Moment hierarchy for the spin-1 Heisenberg model on the J₁–J₂ honeycomb lattice, J = (1, 0.8)

Spins 1 sit on the infinite J₁–J₂ honeycomb lattice. Its 2D cell has two sites (A1, A2), and A2(−1,0) is A2 shifted by (−1,0) cells. Each cell's nine bonds form two symmetry classes:
class 1, J₁ = 1: A1–A2, A1–A2(−1,0), A1–A2(0,−1) (first neighbours, making a connected net)
class 2, J₂ = 0.8: A1–A1(1,0), A1–A1(0,1), A1–A1(1,−1), A2–A2(1,0), A2–A2(0,1), A2–A2(1,−1) (second neighbours, making separate nets)
H = Σ J Sᵢ·Sⱼ counts each bond once, with ħ = 1. Bound the ground-state energy per site, e.

Bounds and proved ranges are rounded outwards (lower ends down, upper ends up), and a tiny safety margin can shift even round values. Gaps and percentages come from the printed numbers.

Let c₁, c₂ be the means of ⟨S·S⟩ over each class. Then e = 1.5 c₁ + 2.4 c₂. Adding angular momenta shows 3c₂ ≥ −3 on a triangle (A1, A1(1,0), A1(1,−1)) and 3c₁ + 3c₂ ≥ −4 on a tetrahedron (A1, A2, A1(1,0), A1(0,1)). Multiplying by 0.3 and 0.5 and summing gives e ≥ −2.9000.

Any state bounds e from above. These repeat a unit along the given cell vectors, perhaps with commuting or disjoint gates on top, so that interval arithmetic can evaluate them on the infinite lattice.
optimized unit | repeated by | e ≤
ten unentangled spins | (2,−3) (1,1) | −1.3562
ten spins with 45 commuting gates exp(−iθSᶻSᶻ), one a bond, in local axes | (2,−3) (1,1) | −1.6128
two 10-site clusters | (4,−2) (1,2) | −1.5601
two 10-site clusters joined by six 3-site and one 2-site gate | (4,−2) (1,2) | −1.6141

The matrix ⟨P†Q⟩ over any list of operators is positive semidefinite in every state. A ground state averaged over symmetries keeps its energy, so entries can be equated under translations and 12 point operations, and many vanish or coincide by spin symmetries and time reversal. Optimizing over the remaining entries, or moments, is a semidefinite program, whose dual certificate is verified in interval arithmetic. The list is centred on A1, with 1 included, and reach is the sum of an operator's sites' distances from the centre, in bonds. For example, with A1, A2, A1(1,0) as sites 0 to 2, the matrix's real part, summed over components, includes
P \ Q | S₀ | S₁ | S₂ | iS₀×S₁ | iS₀×S₂
S₀ | 2 | c₁ | c₂ | −c₁ | −c₂
S₁ | c₁ | 2 | c₁ | c₁ | 0
S₂ | c₂ | c₁ | 2 | 0 | c₂
iS₀×S₁ | −c₁ | c₁ | 0 | 4 − c₁ − ⟨(S₀·S₁)²⟩ | 2c₁ − Re⟨(S₀·S₁)(S₀·S₂)⟩
iS₀×S₂ | −c₂ | 0 | c₂ | 2c₁ − Re⟨(S₀·S₁)(S₀·S₂)⟩ | 4 − c₂ − ⟨(S₀·S₂)²⟩

rung | operators added (how many) | moments | e ≥ | relative gap to −1.6141 | uncertified c₁, c₂ | seconds
1 | Sᵢ to reach 1 (10) | 6 | −2.7126 | 68% | −0.42, −0.87 | <0.1
2 | Sᵢ to reach 3 (64) | 36 | −2.7126 | 68% | −0.42, −0.87 | <0.1
3 | Sᵢ·Sⱼ on bonds to reach 3 (66) | 139 | −2.7126 | 68% | −0.42, −0.87 | <0.1
4 | Sᵢ×Sⱼ on bonds to reach 3 (66) | 311 | −1.9287 | 19% | −0.40, −0.55 | 0.2
5 | rank-2 SᵢSⱼ on bonds to reach 3 (66) | 311 | −1.9287 | 19% | −0.40, −0.55 | 0.2
6 | products of spins two steps apart to reach 2 (126) | 833 | −1.8692 | 16% | −0.41, −0.52 | 0.6
7 | three-spin products to reach 2 (144) | 1370 | −1.8671 | 16% | −0.40, −0.53 | 2
8 | Sᵢ to reach 6 (235); Sᵢ·Sⱼ on bonds to reach 8 (420); Sᵢ×Sⱼ on bonds to reach 4 (102); rank-2 SᵢSⱼ on bonds to reach 6 (234) | 6426 | −1.8538 | 15% | −0.41, −0.51 | 54
Rank 2 is the symmetric traceless part of the tensor product, and pairs two steps apart get all three products. Three-spin products live on connected triples, as Sᵢ(Sⱼ·Sₖ) and Sᵢ·(Sⱼ×Sₖ).

Starting from rung 7's −1.8671, each group of operators is either dropped or extended by one shell, and the extensions' gains were used to choose rung 8:
operators | e ≥ if dropped | next reach (how many) | moments | e ≥ if extended
Sᵢ | −1.9828 | 4 (109) | 1997 | −1.8587
Sᵢ·Sⱼ on bonds | −1.8970 | 4 (102) | 1522 | −1.8670
Sᵢ×Sⱼ on bonds | −1.9497 | 4 (102) | 1669 | −1.8653
rank-2 SᵢSⱼ on bonds | −1.8671 | 4 (102) | 1821 | −1.8671
products of spins two steps apart | −1.9146 | 3 (342) | 2344 | −1.8645
three-spin products | −1.8692 | not run | – | –
Dropping Sᵢ costs most, 0.1157 or 46% of that rung's gap. Of the extensions that were run, that of Sᵢ gains most, 0.0084 or 3.3% of that rung's gap.

Rung 8 raises the −2.9000 worked out above to −1.8538, with a separate certificate that isn't printed. So −1.8538 ≤ e ≤ −1.6141, which is 0.2579 to 0.4976 below the unentangled state's −1.3562. Minimizing and maximizing a mean under rung 7 and e ≤ −1.6141 bounds it too.
symmetry-averaged mean | rung 8, uncertified | best trial state | proved range
c₁ | −0.412 | −0.358 | −0.762 to −0.041
c₂ | −0.515 | −0.449 | −0.647 to −0.196
S·S on A1–A2(1,−1) (2 steps) | 0.490 | not run | −0.068 to 0.982
S·S on A1–A2(1,0) (2 steps) | 0.115 | not run | −0.388 to 0.479
S·S on A1–A2(2,−1) (3 steps) | −0.363 | not run | −0.774 to 0.263
S·S on A1–A2(1,1) (3 steps) | −0.400 | not run | ≥ −1.464
S·S on A1–A2(−2,−2) (4 steps) | 0.353 | not run | not run

At other values of J₂, rung 7 and a state with commuting gates, its repeating unit and angles chosen afresh for each row, give these bounds, beside the rung's uncertified means:
J₂ | e ≥ | e ≤ | relative gap | c₁ | c₂ | S·S on A1–A2(1,−1)
0.2 | −1.4268 | −1.2460 | 15% | −1.12 | 0.42 | −0.27
0.4 | −1.3783 | −1.1649 | 18% | −0.77 | −0.19 | 0.39
0.6 | −1.5785 | −1.3614 | 16% | −0.54 | −0.43 | 0.50
1 | −2.1969 | −1.9127 | 15% | −0.33 | −0.57 | 0.43
1.2 | −2.5463 | −2.2224 | 15% | −0.27 | −0.59 | 0.40
1.6 | −3.2753 | −2.8956 | 13% | −0.21 | −0.62 | 0.33